A strict-correlation bound on the ground state of three electrons hopping on 9 sites of a diamond lattice

A finite lattice model has three spin-polarized electrons, at most one per site. With coordinates in units of 1/√3, the sites are A (4,3,0), B (2,5,0), C (1,2,1), D (3,4,1), E (0,1,2), F (2,3,2), G (4,5,2), H (1,0,3), J (1,4,3). The softened Coulomb pair energy 500/√(r² + 9) is rounded to w = 158, 146, 140, 132, 128, 121, 118, 113, 110 at squared distances r² = 1, 8/3, 11/3, 16/3, 19/3, 8, 9, 32/3, 35/3. A uniform field, adding 16 per unit of the first coordinate, gives the rounded site energies v = A 64, B 32, C 16, D 48, E 0, F 32, G 64, H 16, J 16. With n_i counting the particles on site i, the Hamiltonian is Ĥ = T + Σ v_i n_i + W, where W is the total repulsion and T hops with amplitude −t = −8 along the bonds AD, BD, CE, CF, DF, DG, EH, FJ. E₀ is its lowest eigenvalue.

Bounds are rounded outwards (lower ones down, upper ones up). Gaps come from the printed numbers.

The pair energies are
    B   C   D   E   F   G   H   J
A 146 140 158 121 146 146 118 128
B     140 158 121 146 146 110 140
C         146 158 158 128 146 146
D             128 158 158 121 146
E                 146 113 158 140
F                     146 140 158
G                         110 140
H                             132

Upper bounds. Without hopping, the best configuration (list of occupied sites) is BEH, with repulsion 121 + 110 + 158 = 389 and site energy 48, so E₀ ≤ 437. A trial vector from diagonalizing 84 states gives E₀ ≤ 431.870, with ⟨n⟩ = A 0.003, B 0.93, C 0.13, D 0.06, E 0.84, F 0.02, G 0.01, H 0.96, J 0.05. Gaps are relative to the 5.130 that hopping gains.

Lower bounds. For any potential u, Ĥ = (T + Σ (v_i + u_i) n_i) + (W − Σ u_i n_i). The first part describes free fermions, and is at least the sum of its lowest filled levels, which are rounded down here. The second is classical, and is at least its minimum over the 84 configurations.
1. Take u = 0. The filled levels sum to −6.071 + 10.554 + 16.000 = 20.483. The classical minimum is 366, at BGH. So E₀ ≥ 386.483 (gap 885%).
2. Take u = −v, which leaves bare hopping. The filled levels sum to −17.731 − 12.097 − 7.162 = −36.990. The classical minimum is 389 + 48 = 437, at BEH. So E₀ ≥ 400.010 (gap 621%).
3. Take the mean field of the trial occupations, Σ_{j≠i} w_ij ⟨n_j⟩, rounded and shifted: u = (142, 0, 177, 155, 57, 186, 126, 25, 160). The filled levels sum to 31.624 + 37.624 + 59.903 = 129.151. The classical minimum is 414 − 479 = −65, at ACJ. So E₀ ≥ 64.151 (gap 7168%).
4. Maximize over u, which is Kohn–Sham theory with the strictly correlated functional, and round: u = (4, 14, 52, 29, 45, 52, 0, 28, 38). The filled levels sum to 35.452 + 43.513 + 50.310 = 129.275. The classical minimum is 389 − 87 = 302, at AEJ (tied with BCH, BEF, BEH, BFH, BHJ, CEG and DEJ). So E₀ ≥ 431.275 (gap 12%).

Before u is rounded, mixtures of the free ground states and of the classical minima share one density, A 0.01, B 0.89, C 0.13, D 0.09, E 0.79, F 0.04, G 0.01, H 0.89, J 0.15 (uncertified). The determinant of the filled levels is itself a trial state, with energy at most 432.3. The gap of 0.595 has two sources: the trial vector lies 0.199 above step 4's sum of levels and 0.396 above its classical minimum. Eight of the vector's likeliest configurations are
configuration | repulsion W | Σu | W − Σu above its minimum | probability
BEH | 121 + 110 + 158 = 389 | 87 | 0 | 0.743
BCH | 140 + 110 + 146 = 396 | 94 | 0 | 0.108
DEH | 128 + 121 + 158 = 407 | 102 | 3 | 0.050
BHJ | 110 + 140 + 132 = 382 | 80 | 0 | 0.028
BEJ | 121 + 140 + 140 = 401 | 97 | 2 | 0.020
BFH | 146 + 110 + 140 = 396 | 94 | 0 | 0.012
BCE | 140 + 121 + 158 = 419 | 111 | 6 | 0.0094
CDH | 146 + 146 + 121 = 413 | 109 | 2 | 0.0076

Changing the hopping, with u optimized anew and each gap relative to that hopping's gain:
t | E₀ ≥, with u = 0 | E₀ ≥, best u | E₀ ≤ | gap
3 | 396.0 | 436.3256 | 436.3375 | 1.8%
8 | 386.4 | 431.275 | 431.870 | 12%
10 | 381.5 | 426.40 | 427.93 | 17%
30 | 305.3 | 346.38 | 351.10 | 5.5%
100 | −15.2 | 29.25 | 33.66 | 1.1%
300 | −939.0 | −893.56 | −889.12 | 0.33%